The saturation field of a Heisenberg magnet on an infinite decorated chain of five sites per cell

Site i has spin sᵢ and spin vector Sᵢ (ħ = 1). H is the sum of h over all shifts of the site numbers by multiples of 5. When −BΣᵢ Sᵢᶻ is added, the fully polarized state is a ground state exactly when B ≥ B*. Enclose B* for
  (a) h = S₁·S₂ + S₁·S₅ + S₂·S₄ + S₂·S₇ + S₃·S₄ + S₄·S₇, with all spins 1/2
  (b) h = 3S₁·S₂ + 3S₁·S₅ + 4S₂·S₄ + 3S₂·S₇ + S₃·S₄ + S₄·S₇, with all spins 1
  (c) h = S₁·S₂ + S₁·S₅ + S₂·S₄ + S₂·S₇ + S₃·S₄ + S₄·S₇, with all spins 3/2
  (d) h = 3S₁·S₂ + S₁·S₅ + 2S₂·S₄ + 3S₂·S₇ + 2S₃·S₄ + S₄·S₇, with spin 1 on site 1; 1/2 on sites 2, 3, 4 and 5

Bounds are rounded outwards (lower ones down, upper ones up). Percentages come from the rounded numbers as printed.

(a) Put nᵢ = sᵢ − Sᵢᶻ ≥ 0 and let J be the couplings. Counted from the polarized state, the energy is Σ Jnᵢnⱼ + Σ (B − Σⱼ Jsⱼ)nᵢ plus the transverse exchange. With |A|² = A†A, that exchange is the cross part of W/2, where
  W = (1/4)|4S₁⁺ + S₂⁺|² + |S₁⁺ + S₅⁺|² + |S₃⁺ + S₄⁺|² + |S₂⁺ + S₄⁺ + S₇⁺|² + translates.
The rest of W is Σ κᵢSᵢ⁻Sᵢ⁺, and Sᵢ⁻Sᵢ⁺ = nᵢ(2sᵢ + 1 − nᵢ) ≤ 2sᵢnᵢ. Both W and Σ Jnᵢnⱼ are nonnegative and can be dropped. So no number of flips lowers the energy once B ≥ Σⱼ Jsⱼ + κᵢsᵢ at every site:
site | Σⱼ Jsⱼ | κᵢ | field
1 | 1 | 4 + 1 = 5 | 7/2
2 | 5/2 | 1/4 + 1 + 1 = 9/4 | 29/8
3 | 1/2 | 1 | 1
4 | 3/2 | 1 + 1 = 2 | 5/2
5 | 1/2 | 1 | 1
So B* ≤ 29/8.

One magnon, made by Σ uᵢSᵢ⁻, lowers the energy if B < Σ Jsᵢsⱼ(uᵢ − uⱼ)²/Σ sᵢuᵢ². With u = (−1, 4, 0, 0, 0), changing sign from cell to cell,
  B* ≥ [(1/4)·5² + (1/4)·1² + (1/2)·4² + (1/4)·8²]/[(1/2)·1² + (1/2)·4²] = 61/17 ≥ 3.5882.

Hence 3.5882 ≤ B* ≤ 3.625, a gap of 1.0% of the lower bound.

(b) Now
  W = (3/4)|4S₁⁺ + S₂⁺|² + 3|S₁⁺ + S₅⁺|² + (3/4)|S₂⁺ + 4S₄⁺|² + 2|S₂⁺ + S₇⁺|² + |S₃⁺ + S₄⁺|² + |S₂⁺ + S₄⁺ + S₇⁺|² + translates.
It is enough that B reach these fields:
site | Σⱼ Jsⱼ | κᵢ | field
1 | 6 | 12 + 3 = 15 | 21
2 | 14 | 3/4 + 3/4 + 2 + 2 + 1 + 1 = 15/2 | 43/2
3 | 1 | 1 | 2
4 | 6 | 12 + 1 + 1 = 14 | 20
5 | 3 | 3 | 6
So B* ≤ 43/2.

With u = (−1, 5, 0, −1, 0), changing sign from cell to cell,
  B* ≥ [7·6² + 4·1² + 3·10² + 4²]/[2·1² + 5²] = 572/27 ≥ 21.1851.

Hence 21.1851 ≤ B* ≤ 21.5, a gap of 1.5% of the lower bound.

(c) Now
  W = (1/4)|4S₁⁺ + S₂⁺|² + |S₁⁺ + S₅⁺|² + |S₃⁺ + S₄⁺|² + |S₂⁺ + S₄⁺ + S₇⁺|² + translates.
It is enough that B reach these fields:
site | Σⱼ Jsⱼ | κᵢ | field
1 | 3 | 4 + 1 = 5 | 21/2
2 | 15/2 | 1/4 + 1 + 1 = 9/4 | 87/8
3 | 3/2 | 1 | 3
4 | 9/2 | 1 + 1 = 2 | 15/2
5 | 3/2 | 1 | 3
So B* ≤ 87/8.

With u = (−1, 5, 0, 0, 0), changing sign from cell to cell,
  B* ≥ [(9/4)·6² + (9/4)·1² + (9/2)·5² + (9/4)·10²]/[(3/2)·1² + (3/2)·5²] = 561/52 ≥ 10.7884.

Hence 10.7884 ≤ B* ≤ 10.875, a gap of 0.80% of the lower bound.

(d) Now
  W = (3/52)|2S₁⁺ + S₂⁺|² + (25/26)|3S₁⁺ + S₂⁺|² + (1/4)|S₁⁺ + 4S₅⁺|² + (1/4)|S₂⁺ + 4S₄⁺|² + 2|S₂⁺ + S₇⁺|² + 2|S₃⁺ + S₄⁺|² + |S₂⁺ + S₄⁺ + S₇⁺|² + translates.
It is enough that B reach these fields:
site | Σⱼ Jsⱼ | κᵢ | field
1 | 2 | 3/13 + 225/26 + 1/4 = 475/52 | 579/52
2 | 15/2 | 3/52 + 25/26 + 1/4 + 2 + 2 + 1 + 1 = 189/26 | 579/52
3 | 1 | 2 | 2
4 | 5/2 | 4 + 2 + 1 = 7 | 6
5 | 1 | 4 | 3
So B* ≤ 579/52.

With u = (−1, 6, 0, 0, 0), changing sign from cell to cell,
  B* ≥ [(3/2)·7² + (1/2)·1² + (3/4)·6² + (3/4)·12²]/[1² + (1/2)·6²] = 11.

Hence 11 ≤ B* ≤ 11.1347, a gap of 1.2% of the lower bound.